Slicing a valley into transverse oscillators

(a) A particle in two dimensions has H = −∇² + V with V = x⁴/2 + (2x² + 3)²(y − x/2)² (ħ²/2m = 1). E₀ is its lowest energy. Bound E₀ from below by solving for y at fixed x, and from above by a trial state.
(b) As in (a), with V = x⁴/2 + (3x² + 3)²(y − x/2)².

Bounds are rounded outwards (lower ones down, upper ones up). Gaps and percentages come from the rounded numbers as printed.

(a) At fixed x the y oscillator has energy at least 2x² + 3. So E₀ is at least the lowest level of a particle on the line, for which now V = x⁴/2 + 2x² + 3. Its ground state is even, so work on x > 0. For real W(x), integrating ‖ψ′ + Wψ‖² by parts gives H = A†A + U, with A = d/dx + W and U = V + W′ − W² (W(0) = 0 leaves no boundary term). As A†A ≥ 0, E₀ ≥ inf U, and a number lies under U if the difference can be written with no negative term.

With W = ax, U = x⁴/2 + (2 − a²)x² + a + 3, and inf U is largest near a = 1.53. For W = 3x/2,
  W′ = 3/2 and W² = 9x²/4
  U = x⁴/2 − x²/4 + 9/2
  U − 143/32 = x⁴/2 − x²/4 + 1/32 = (1/2)(x² − 1/4)² ≥ 0
so E₀ ≥ 143/32 > 4.46.

With W = bx² + ax, U = (1/2 − b²)x⁴ − 2abx³ + (2 − a²)x² + 2bx + a + 3, and inf U is largest near a = 1.52 and b = 0.121. For W = x²/6 + 3x/2,
  W′ = x/3 + 3/2 and W² = x⁴/36 + x³/2 + 9x²/4
  U = 17x⁴/36 − x³/2 − x²/4 + x/3 + 9/2
  U − 9/2 = 17x⁴/36 − x³/2 − x²/4 + x/3 = x(x − 1)²(17x/36 + 23/72) + (1/8)x(x − 1/3)² ≥ 0
so E₀ ≥ 9/2 = 4.5.

Upper bound, in the plane. Under ψ², let x and y − κx/2 be independent Gaussians with variances α and β, and means 0. The Gaussian has ⟨H⟩ = 1/(4α) + 1/(4β) + κ²/(16β) + 3α²/2 + β(12α² + 12α + 9) + (1 − κ)²(15α³ + 9α² + 9α/4), and α = 1/4, β = 5/32 and κ = 3/4 give E₀ ≤ 1 + 8/5 + 9/40 + 3/32 + 255/128 + 87/1024 = 25579/5120 < 5.00.

So 4.50 ≤ E₀ ≤ 5.00, a gap of 10% of the zero-point energy. Numerically (uncertified) E₀ ≈ 4.924. On the same scale the lower bounds 4.46 and 4.50 miss it by 9.4% and 8.6%, and the upper by 1.5%. The problem on the line has its level near 4.565, so slicing causes 85% of the best lower bound's miss.

(b) At fixed x the y oscillator has energy at least 3x² + 3. So E₀ is at least the lowest level of a particle on the line, for which now V = x⁴/2 + 3x² + 3.

With W = ax, U = x⁴/2 + (3 − a²)x² + a + 3, and inf U is largest near a = 1.81. For W = 7x/4,
  W′ = 7/4 and W² = 49x²/16
  U = x⁴/2 − x²/16 + 19/4
  U − 2431/512 = x⁴/2 − x²/16 + 1/512 = (1/2)(x² − 1/16)² ≥ 0
so E₀ ≥ 2431/512 > 4.74.

Upper bound, in the plane. The Gaussian has ⟨H⟩ = 1/(4α) + 1/(4β) + κ²/(16β) + 3α²/2 + β(27α² + 18α + 9) + (1 − κ)²(135α³/4 + 27α²/2 + 9α/4), and α = 1/5, β = 3/20 and κ = 4/5 give E₀ ≤ 5/4 + 5/3 + 4/15 + 3/50 + 513/250 + 63/1250 = 40093/7500 < 5.35.

So 4.74 ≤ E₀ ≤ 5.35, a gap of 12% of the zero-point energy. Numerically (uncertified) E₀ ≈ 5.232. On the same scale the lower bound misses it by 9.4%, and the upper by 2.3%. The problem on the line has its level near 4.841, so slicing causes 79% of the best lower bound's miss.